How low can the lattice energy of rigid-ion Li₄Br₂S be, over all crystal structures?

Ions are modelled as classical hard spheres with central point charges: Li⁺ of radius 0.75 Å, Br⁻ of radius 1.95 Å and S²⁻ of radius 1.85 Å. Two ions that don't overlap have the energy Z_i Z_j/r, with r in Å, so the unit is e²/(4πε₀ Å), about 14.4 eV. The radii only define a model, which needn't reproduce a real compound. Bound E₀, the infimum of the Ewald energy per formula unit over all periodic arrangements with the composition Li₄Br₂S, at any density and with any cell.

Bounds are rounded outwards (lower ones down, upper ones up), and the separate crystals' energies up. Gaps come from the printed bounds, as does the final percentage saved, which is rounded up.

Onsager spreads each charge over its ion's surface. By Newton's theorem no pair energy changes, and the total with the self-energies Z²/(2R) is a nonnegative field energy. So E₀ ≥ −(4/0.75 + 2/1.95 + 4/1.85)/2 ≈ −(5.3333 + 1.0256 + 2.1622)/2 ≥ −4.27. Shells of like sign may overlap, since that only lowers their repulsion. So the cations' shells can grow by δ if the anions' shrink by δ. The best δ solves 4/(0.75 + δ)² = 2/(1.95 − δ)² + 4/(1.85 − δ)², and δ = 0.43 gives E₀ ≥ −(4/1.18 + 2/1.52 + 4/1.42)/2 ≈ −(3.3898 + 1.3158 + 2.8169)/2 ≥ −3.762.

The contact distances are Li–Li 1.5, Li–Br 2.7, Li–S 2.6, Br–Br 3.9, Br–S 3.8, S–S 3.7, and the radius ratios are 0.38 and 0.41. Each structure type (or its antitype) below has its free parameters tuned within a range and is shrunk until ions touch. Only the nearest shells are listed.
type | Br around Li | S around Li | touching, to 0.5% | volume (Å³) | E, at most
spinel | 3 at 2.70, 1 at 4.68 | 1 at 2.60, 3 at 4.68 | Li–Br, Li–S | 176 | −2.996
K₂NiF₄ (c/a = 2.87) | 0.5 at 2.70, 2 at 3.39 | 1.5 at 2.60, 4 at 5.82 | Li–Br, Li–S | 202 | −2.951
The first is Fd-3m (origin choice 1) with a = 11.20, S at (0, 0, 0), Br at (5/8, 5/8, 5/8), Li at (0.384, 0.384, 0.384). Separate crystals, 2 LiBr (rock salt type, −0.6336 each) + Li₂S (fluorite type, −1.9379), give −3.205, which is lower.
The spinel type lies 0.766 above the better smearing bound. No shells overlap in it, so all of that is field energy.

More generally, replace each pair energy by a smooth h_ij(r) that is no larger beyond contact. If the matrix of Fourier transforms ĥ_ij(k) is positive semidefinite, the sum of h over all pairs and self-pairs is a sum of squares over k, so E₀ ≥ −[4h_LiLi(0) + 2h_BrBr(0) + h_SS(0)]/2. A semidefinite program takes h_ij as a Gaussian-smoothed pair energy plus a polynomial in r² times a Gaussian, and interval arithmetic verifies it. Its dual is the relaxed optimum, a set of neighbour shells (uncertified, and counted only above 0.02 neighbours) that no crystal need have. Gaps are relative to the best lattice energy found.
method | Br touching Li | S touching Li | h_LiLi(0), h_BrBr(0), h_SS(0) | lower bound | gap | seconds (per Gaussian width)
ionic radii | – | – | 1.3333, 0.5128, 2.1622 | −4.27 | 33% | –
shifted radii | – | – | 0.8475, 0.6579, 2.8169 | −3.762 | 17% | –
degree 3 | 3.12 | 3.31 | 0.7174, 0.6313, 2.7022 | −3.418 | 6.6% | 1.5
degree 7 | 2.92 | 3.02 | 0.701, 0.624, 2.670 | −3.361 | 4.9% | 1.8
degree 15 | 2.88 | 2.98 | 0.684, 0.632, 2.707 | −3.354 | 4.6% | 4.4
degree 23 | 2.87 | 2.98 | 0.684, 0.632, 2.707 | −3.354 | 4.6% | 7.9
So −3.354 ≤ E₀ ≤ −3.205.

nearest shells | relaxed optimum | spinel type
Li around Li | 9.95 at 3.17, 19.2 at 4.89 | 3 at 3.68, 6 at 3.97
Br around Li | 2.87 at 2.70, 3.97 at 4.87 | 3 at 2.70, 1 at 4.68
S around Li | 2.98 at 2.60, 4.13 at 4.75 | 1 at 2.60, 3 at 4.68
Br around Br | 1.22 at 3.90, 5.27 at 5.59 | 6 at 3.96, 12 at 6.86
S around Br | 4.95 at 3.80, 2.27 at 5.49 | 6 at 4.64, 8 at 7.28
S around S | 7.15 at 3.70, 7.89 at 5.39 | 4 at 4.85, 12 at 7.92
Without the hard cores between like charges, the bound falls to −3.359, and the optimum has Br–S pairs at 3.76 and S–S pairs at 3.63.

So forming Li₄Br₂S from the separate crystals above can save at most 4.7% of their lattice energy.